Ternary alloy on the kagome lattice: how to share the energy among clusters

The infinite kagome lattice consists of the integer points (x, y) with x and y not both even, with metric R² = x² + xy + y². Each site holds an atom X, Y or Z. An X or Y has the energy −μ, and a pair of them has V, labelled by its symmetry class and species. Z has no energy.

class | R² | example | pairs per site
1 | 1 | (1,0) to (0,1) | 2

Bound the ground-state energy per site, E₀, for (V₁_XX, V₁_YY, V₁_XY, μ_X, μ_Y) = (6, 5, −1, 1, 5), (5, 1, −1, 3, 1) and (4, 2, 1, 1, 3).

With θ and P the fractions of sites and of ordered pairs that hold those species, the energy per site is E = 2V₁_XX P₁_XX + 2V₁_YY P₁_YY + 4V₁_XY P₁_XY − μ_X θ_X − μ_Y θ_Y. If a cluster's energy ε averages to E over its symmetry images, then E₀ ≥ min ε. Equal shares divide each coefficient by the number of such terms in the cluster. Optimized shares, from a linear program, move weight between terms that are congruent under the lattice's symmetries. Consistent marginals also allow differences of congruent products that are not in H, which average to zero too. Every bound is checked exactly on all states. The clusters need not be nested, and a site's letter also stands for its value.

sites | cluster | terms in θ_X, θ_Y, P₁_XX, P₁_YY, P₁_XY | states up to symmetry
3 | a (1,0), b (0,1), c (1,1) | 3, 3, 3, 3, 6 | 10
4 | a (1,0), b (0,1), c (2,1), d (1,2) | 4, 4, 2, 2, 4 | 27
5 | a (1,0), b (0,1), c (1,1), d (2,1), e (1,2) | 5, 5, 6, 6, 12 | 81
6 | a (0,−1), b (1,−1), c (−1,0), d (1,0), e (−1,1), f (0,1) | 6, 6, 6, 6, 12 | 92
7 | a (1,0), b (3,0), c (0,1), d (1,1), e (2,1), f (3,1), g (1,2) | 7, 7, 9, 9, 18 | 1134

The 3-site cluster can be checked by hand. The table below lists its states up to symmetry, with their sums of the terms in θ_X, θ_Y, P₁_XX, P₁_YY, P₁_XY, and their energies.
For (6, 5, −1, 1, 5), equal shares for (θ_X, θ_Y, P₁_XX, P₁_YY, P₁_XY) are (−1/3, −5/3, 4, 10/3, −2/3), which gives ε₁ ≥ −8/3.
For (5, 1, −1, 3, 1), equal shares are (−1, −1/3, 10/3, 2/3, −2/3), which gives ε₂ ≥ −7/3.
For (4, 2, 1, 1, 3), equal shares are (−1/3, −1, 8/3, 4/3, 2/3), which gives ε₃ ≥ −1.

abc | sums of its terms | 3ε₁ | 3ε₂ | 3ε₃
ZZZ | 0, 0, 0, 0, 0 | 0 | 0 | 0
ZZX | 1, 0, 0, 0, 0 | −1 | −3 | −1
ZZY | 0, 1, 0, 0, 0 | −5 | −1 | −3
ZXX | 2, 0, 1, 0, 0 | 10 | 4 | 6
ZXY | 1, 1, 0, 0, 1 | −8 | −6 | −2
ZYY | 0, 2, 0, 1, 0 | 0 | 0 | −2
XXX | 3, 0, 3, 0, 0 | 33 | 21 | 21
XXY | 2, 1, 1, 0, 2 | 1 | −1 | 7
XYY | 1, 2, 0, 1, 2 | −5 | −7 | 1
YYY | 0, 3, 0, 3, 0 | 15 | 3 | 3

For (6, 5, −1, 1, 5), take species Y at (1,0); species X at (0,1); otherwise species Z, with periods (2,0), (0,2) (3-site cell). Its moments (θ_X, θ_Y, P₁_XX, P₁_YY, P₁_XY) are (1/3, 1/3, 0, 0, 1/6), so E₀ ≤ −8/3. The table gives a lowest state of each cluster under equal shares, and its lower bounds. Gaps, in brackets, are relative to the ordering energy (a uniformly random configuration’s energy minus this one’s), 8/3. Consistent marginals gain nothing over optimized shares on these clusters. An entry “same” repeats the bound to its left.

sites | lowest state | equal | optimized
3 | ZXY | −8/3 | same
4 | XYXY | −5 (88%) | same
5 | XYZXY | −46/15 (15%) | −8/3
6 | XYYXXY | −5 (88%) | same
7 | ZXYXZYY | −65/21 (16%) | −8/3

So E₀ = −8/3. On 5 sites equal shares pick XYZXY, which, averaged over the cluster's symmetries, gives ⟨aˣcʸ⟩ = 0 but ⟨aʸbˣ⟩ = 1/2 (aˣ is 1 if a holds X, and otherwise 0), although these are congruent.

For (5, 1, −1, 3, 1), take species X where x ≡ 0 mod 2; otherwise species Y (3-site cell). Its moments are (1/3, 2/3, 0, 1/3, 1/3), so E₀ ≤ −7/3. Gaps, in brackets, are relative to the ordering energy, −4/9 + 7/3 = 17/9. Consistent marginals gain nothing over optimized shares on these clusters.

sites | lowest state | equal | optimized
3 | XYY | −7/3 | same
4 | XYXY | −4 (88%) | same
5 | XYYXY | −37/15 (7.1%) | −7/3
6 | XYYXXY | −4 (88%) | same
7 | XXYYYYX | −53/21 (10%) | −7/3

So E₀ = −7/3. On 5 sites equal shares pick XYYXY, which gives ⟨aʸcˣ⟩ = 0 but ⟨aʸbˣ⟩ = 1/2.

For (4, 2, 1, 1, 3), take species Y where x ≡ 0 mod 2; otherwise species Z (3-site cell). Its moments are (0, 1/3, 0, 0, 0), so E₀ ≤ −1. Gaps, in brackets, are relative to the ordering energy, 4/9 + 1 = 13/9. Consistent marginals gain nothing over optimized shares on these clusters.

sites | lowest state | equal | optimized
3 | ZZY | −1 | same
4 | ZYZY | −3/2 (35%) | same
5 | ZYZZY | −6/5 (14%) | −1
6 | ZYYZZY | −3/2 (35%) | same
7 | ZZYZZYY | −9/7 (20%) | −1

So E₀ = −1. On 5 sites equal shares pick ZYZZY, which gives ⟨cʸ⟩ = 0 but ⟨aʸ⟩ = 1/2.

The linear programs for the two largest clusters took 0.04 s on 6 sites and 0.5 s on 7 sites.